The magnetization curve of a spin-(½, 1, ½) Heisenberg strip with three sites, two triangles and one square per cell

Each cell n ∈ ℤ has spins aₙ, bₙ and cₙ of lengths ½, 1 and ½ (ħ = 1), and

H = H₀ − h Sᶻ_total, with H₀ = Σₙ [aₙ·bₙ + aₙ·cₙ + cₙ·aₙ₊₁ + aₙ·aₙ₊₁ + bₙ·bₙ₊₁ + cₙ·cₙ₊₁].

Bound M, the ground state's Sᶻ per cell, for h ≥ 0.

Bounds on energies, M and h are rounded outwards (lower ones down, upper ones up). Widths come from the printed bounds.

Let e(h) be the ground-state energy per cell. At h = 3.2, the translates of

K = 0.5 a₁·b₁ + 0.5 a₂·b₂ + a₁·c₁ + c₁·a₂ + a₁·a₂ + b₁·b₂ + c₁·c₂ − 1.5 aᶻ₁ − 1.7 aᶻ₂ − 1.6 bᶻ₁ − 1.6 bᶻ₂ − 2.5 cᶻ₁ − 0.7 cᶻ₂

add up to H. The lowest sectors of K begin at −4.350 for total Sᶻ = 0 (36 states), −4.970 for 1 (30), −5.0165 for 2 (17) and −4.803 for 3 (6). So e(3.2) ≥ −5.017.

Below, L ≤ e comes in the same way from clusters of up to ten spins, with optimized weights. These are separate certificates, which are not printed, and L(3.2) = −4.777 improves on the bound from K. A matrix-product state with ⟨H₀⟩ ≤ ε and magnetization m (both rounded safely) gives e ≤ U = ε − hm, rounded up. Reversing all spins shows that M ≥ 0 for h > 0. A ground state at h is a trial state at h′, so (h′ − h)M ≤ U(h) − L(h′), and the best h′ on each side gives the last column. A cluster certificate proves M = 2 for h > 5.001.

h | ε | m | U | L | proved M
0 | −2.7932 | 0 | −2.7932 | −3.005 | within ±0.37
0.4 | −2.772 | 0.1035 | −2.8134 | −3.031 | 0 to 0.48
0.8 | −2.6947 | 0.2309 | −2.8794 | −3.11 | 0 to 0.63
1.2 | −2.5461 | 0.3789 | −3.0007 | −3.226 | 0 to 0.77
1.6 | −2.3158 | 0.5431 | −3.1847 | −3.387 | 0.12 to 0.92
2 | −1.9765 | 0.7309 | −3.4383 | −3.628 | 0.27 to 1.11
2.4 | −1.4171 | 0.9871 | −3.7861 | −3.919 | 0.49 to 1.24
2.8 | −1.0802 | 1.1166 | −4.2066 | −4.324 | 0.72 to 1.37
3.2 | −0.6842 | 1.2486 | −4.6797 | −4.777 | 0.95 to 1.47
3.6 | −0.2257 | 1.3834 | −5.2059 | −5.295 | 1.10 to 1.60
4 | 0.3033 | 1.5225 | −5.7867 | −5.854 | 1.26 to 1.72
4.4 | 0.9089 | 1.6667 | −6.4245 | −6.482 | 1.42 to 1.85
4.8 | 1.6509 | 1.8277 | −7.122 | −7.161 | 1.60 to 1.95
5.2 | 2.5 | 2 | −7.9 | −7.9 | 2

The trial magnetization rises at every step of this grid until it saturates.

At h = 2.4, the rows 1.6 and 3.2 give (−3.387 + 3.7861)/0.8 ≤ M ≤ (−3.7861 + 4.777)/0.8. That interval depends on the cluster (a run of sites in the order a₁, b₁, c₁, a₂, …) as follows. The row a₁…c₂ beats the −5.017 of K on the same cluster, because K has simple weights in place of the optimal ones.

best of up to three clusters of each length, by the sum of both L | L(1.6) | L(3.2) | M(2.4) | width, as a part of saturation | time
a₁…c₂ | −3.806 | −5.006 | 0 to 1.53 | 77% | 0.1 s
b₁…b₃ | −3.608 | −4.882 | 0.22 to 1.37 | 58% | 0.4 s
a₁…b₃ | −3.494 | −4.789 | 0.36 to 1.26 | 45% | 0.8 s
a₁…c₃ | −3.426 | −4.788 | 0.45 to 1.26 | 41% | 2 s
first table (up to 10 spins) | −3.387 | −4.777 | 0.49 to 1.24 | 38% | 3 s

The rounded table can't prove an exactly flat plateau, but it limits how wide one can be. A state of magnetization M has ⟨H₀⟩ ≥ L + hM for every row of the first table. To be a ground state it must lie at or below every trial energy, which is possible only between the fields listed here for chosen values of M.

M | ⟨H₀⟩ ≥ | lowest h | highest h
0 | −3.005 | 0 | (−2.5461 + 3.005)/0.3789 ≤ 1.22
1 | −1.519 | (−1.519 + 2.3158)/(1 − 0.5431) ≥ 1.74 | (−0.6842 + 1.519)/(1.2486 − 1) ≤ 3.36